Density-matrix bounds for H₂SiAl as the Al–Si bond stretches, (5e, 6o)

The model geometry is planar C2v, with these bond lengths in Å: Al–Si 2.52; each Si–H 1.51. Angle: H1–Si–H2 106°. From there Al–Si is set to r = 2.1, 2.52, 3, 3.7, 4.3, 5 and 6.3 Å, the pieces moving rigidly. At each point H is the Coulomb Hamiltonian of 5 electrons in the 6 natural orbitals of a ²B₁ CASSCF/cc-pVDZ solution, with 12 inner orbitals (7 a₁, 2 b₁, 3 b₂) kept full. This finite model is defined by its integrals in double precision, and its lower bounds say nothing about the continuum.

Orbitals at 2.52 Å (C2v labels; main atomic weights):
1 (a₁): σ(Al–Si); Si 3p 34%, Si 3s 28%, Al 3p 20%
2 (a₁): on Al; Al 3s 74%, Al 3p 21%
3 (b₁): π(Al–Si); Si 3p 82%, Al 3p 17%
4 (b₂): Al 3p
5 (b₁): π*(Al–Si); Al 3p 77%, Si 3p 13%, non-valence 10%
6 (a₁): σ*(Al–Si); Al 3p 44%, Si 3s 25%, non-valence 15%

E(r) is H's lowest doublet eigenvalue, in millihartree (mEh) from −531.946 hartree. The correlation energy will mean its depth below Φ, the high-spin determinant of these orbitals with most weight in that state. How do the lower bounds hold up along this path, and what do they prove about its shape?

Energy bounds are rounded outwards (lower ones down, upper ones up). The gaps and percentages that follow come from the printed numbers, and are rounded up where marked ≤.

⟨H⟩ is linear in the one- and two-electron density matrices (the moments), so its minimum under conditions that every state obeys is a lower bound, here certified in interval arithmetic. The minimizing moments are called the optimum. With annihilators a, occupations n = a†a and their total N, ⟨B†B⟩ ≥ 0 for any linear combination B of monomials aa (D), a†a† (Q) or a†a (G). For aaa (T1) or a†aa (T2), the three-electron terms cancel in ⟨B†B + BB†⟩ ≥ 0. With S_z = S = 1/2, the sum rules are ⟨X(N↑ − 3)⟩ = ⟨X(N↓ − 2)⟩ = ⟨XS₊⟩ = 0 for X = 1 or a†a.

Full CI gives the trial state Ψ (²B₁), which is numerically exact, so the gaps below are the lower bounds' own slack.
r | natural occupations | weight of Φ | correlation energy | E ≤
2.1 Å | 1.99 1.86 1.00 0.08 0.05 0.01 | 0.92 | 40.2 | 0.182
2.52 Å | 1.98 1.88 1.00 0.07 0.06 0.03 | 0.92 | 41.7 | −41.539
3 Å | 1.96 1.88 0.99 0.06 0.06 0.05 | 0.91 | 45.5 | −27.871
3.7 Å | 1.92 1.84 0.98 0.15 0.07 0.05 | 0.85 | 55.6 | 8.561
4.3 Å | 1.92 1.91 1.00 0.09 0.05 0.04 | 0.91 | 45.5 | 14.699
5 Å | 1.91 1.91 1.00 0.09 0.04 0.04 | 0.91 | 45.8 | 15.853
6.3 Å | 1.91 1.91 1.00 0.09 0.04 0.04 | 0.91 | 46.0 | 16.669

Lower bounds, with each gap as a share of the correlation energy:
r | DQ | DQG | DQG+T1 | DQG+T1+T2
2.1 Å | −21.5 (54%) | −1.88 (5.1%) | −0.369 (1.4%) | 0.171 (0.027%)
2.52 Å | −111.2 (167%) | −46.05 (11%) | −42.626 (2.6%) | −41.563 (0.058%)
3 Å | −161.0 (293%) | −33.83 (13%) | −29.488 (3.6%) | −27.915 (0.097%)
3.7 Å | −221 (413%) | 0.66 (14%) | 5.98 (4.6%) | 8.478 (0.15%)
4.3 Å | −200 (472%) | 13.618 (2.4%) | 14.480 (0.48%) | 14.693 (0.013%)
5 Å | −228 (532%) | 15.326 (1.2%) | 15.784 (0.15%) | 15.851 (≤ 0.0044%)
6.3 Å | −265 (612%) | 16.283 (0.84%) | 16.651 (0.039%) | 16.668 (≤ 0.0022%)
mean seconds | 0.04 | 0.09 | 0.2 | 0.9

Next is the DQG optimum, uncertified. An eigenvalue is the least value of a condition's mean square over B with coefficients of norm 1 (– if above −10⁻⁵).
r | DQG gap | largest difference from Ψ's occupations | T1 eigenvalue | T2 eigenvalue | gap closed by T1
2.1 Å | 2.062 | 0.0082 | −0.0051 | −0.0079 | 73%
2.52 Å | 4.511 | 0.018 | −0.0089 | −0.013 | 76%
3 Å | 5.959 | 0.025 | −0.015 | −0.024 | 73%
3.7 Å | 7.901 | 0.050 | −0.030 | −0.041 | 67%
4.3 Å | 1.081 | 0.0088 | −0.0082 | −0.018 | 80%
5 Å | 0.527 | 0.0062 | −0.016 | −0.028 | 87%
6.3 Å | 0.386 | 0.0053 | −0.020 | −0.033 | 95%

At 2.52 Å, Ψ has the leading weights |221000⟩ 0.921, |201200⟩ 0.032, |201020⟩ 0.023 (digits are occupations of that point's natural orbitals, in order). The DQG optimum violates T1, for example on orbitals 3 [π(Al–Si)] and 5 [π*(Al–Si)]. Take B₁ = a₅↓a₅↑a₃↑ and B₂ = a₅↑a₃↓a₃↑ (braces are anticommutators).
rounded mean of | Ψ | DQG
{B₁†, B₁} = n₃↑n₅↑n₅↓ + (1−n₃↑)(1−n₅↑)(1−n₅↓) = 1 − n₃↑ − n₅↑ − n₅↓ + n₃↑n₅↑ + n₃↑n₅↓ + n₅↑n₅↓ | 0.0284 | 0.0272
{B₂†, B₂} = n₃↑n₃↓n₅↑ + (1−n₃↑)(1−n₃↓)(1−n₅↑) | 0.0042 | 0.0003
{B₁†, B₂} = −[n₃↑n₅↑ − (1−n₃↑)(1−n₅↑)]a†₅↓a₃↓ = (1 − n₃↑ − n₅↑)a†₅↓a₃↓ | 0.0086 | 0.0100
In the last column the cross term's size exceeds the Cauchy–Schwarz limit √(0.0272×0.0003) = 0.0029. For B = B₁ − 2B₂, ⟨B†B + BB†⟩ = 0.0272 + 4×0.0003 − 4×0.0100 = −0.0116, against 0.0108 in Ψ. Alone, this 2×2 block gives E ≥ −46.00, closing 1.1% of the gap.

That optimum also violates T2, for example on orbitals 3 [π(Al–Si)] and 4 [Al 3p]. For B = a†₄↑a₄↓a₃↓, {B†, B} = n₃↓(1−n₄↑)n₄↓ + (1−n₃↓)n₄↑(1−n₄↓) = n₄↑ − n₃↓n₄↑ + n₃↓n₄↓ − n₄↑n₄↓ has the rounded mean 0.000 in Ψ, but −0.003 in that optimum. Alone, this inequality gives E ≥ −46.01, closing 0.9% of the gap.

At 3.7 Å, where the DQG gap is largest in mEh, Ψ has the leading weights |221000⟩ 0.850, |211100⟩ 0.034, |201200⟩ 0.030. The DQG optimum violates T1, for example on orbitals 1 [σ(Al–Si)], 5 [Al 3pπ] and 6 [Al 3p]. For B = a₆↑a₅↑a₁↓, {B†, B} = n₁↓n₅↑n₆↑ + (1−n₁↓)(1−n₅↑)(1−n₆↑) = 1 − n₁↓ − n₅↑ − n₆↑ + n₁↓n₅↑ + n₁↓n₆↑ + n₅↑n₆↑ has the mean 0.009 in Ψ, but −0.008 in that optimum. Alone, this inequality gives E ≥ 0.71, closing 0.6% of the gap.

That optimum also violates T2, for example on orbitals 3 [Si 3pπ] and 6 [Al 3p]. For B = a†₆↑a₆↓a₃↓, {B†, B} = n₃↓(1−n₆↑)n₆↓ + (1−n₃↓)n₆↑(1−n₆↓) = n₆↑ − n₃↓n₆↑ + n₃↓n₆↓ − n₆↑n₆↓ has the rounded mean 0.000 in Ψ, but −0.008 in that optimum. Alone, this inequality gives E ≥ 0.70, closing 0.5% of the gap.

At 6.3 Å, Ψ has the leading weights |221000⟩ 0.909, |201200⟩ 0.044, |021020⟩ 0.021. The DQG optimum violates T1, for example on orbitals 2 [on Si], 4 [Si 3pπ] and 6 [Al 3p]. Take B₁ = a₆↑a₄↓a₄↑ and B₂ = a₆↑a₂↓a₂↑.
rounded mean of | Ψ | DQG
{B₁†, B₁} = n₄↑n₄↓n₆↑ + (1−n₄↑)(1−n₄↓)(1−n₆↑) = 1 − n₄↑ − n₄↓ − n₆↑ + n₄↑n₄↓ + n₄↑n₆↑ + n₄↓n₆↑ | 0.931 | 0.971
{B₂†, B₂} = n₂↑n₂↓n₆↑ + (1−n₂↑)(1−n₂↓)(1−n₆↑) | 0.068 | 0.026
{B₁†, B₂} = [n₆↑ + (1−n₆↑)]a†₄↑a†₄↓a₂↓a₂↑ = a†₄↑a†₄↓a₂↓a₂↑ | −0.211 | −0.210
In the last column the cross term's size exceeds the Cauchy–Schwarz limit √(0.971×0.026) = 0.159. For B = B₁ + 4B₂, ⟨B†B + BB†⟩ = 0.971 + 16×0.026 − 8×0.210 = −0.293, against 0.331 in Ψ. Alone, this 2×2 block gives E ≥ 16.288, closing 1.3% of the gap.

One point's lower bound and another's upper bound enclose E(6.3 Å) − E(2.52 Å), which the trial energies put at 58.208.
conditions | at least | at most | width over that
DQG | 16.283 − (−41.539) = 57.822 | 16.669 − (−46.05) = 62.719 | 8.4%
DQG+T1 | 16.651 − (−41.539) = 58.19 | 16.669 − (−42.626) = 59.295 | 1.9%
DQG+T1+T2 | 16.668 − (−41.539) = 58.207 | 16.669 − (−41.563) = 58.232 | 0.043%
DQG proves that 2.52 Å is the lowest of these points in this orbital space, whereas DQ cannot rule out 3 Å, 3.7 Å, 4.3 Å, 5 Å or 6.3 Å.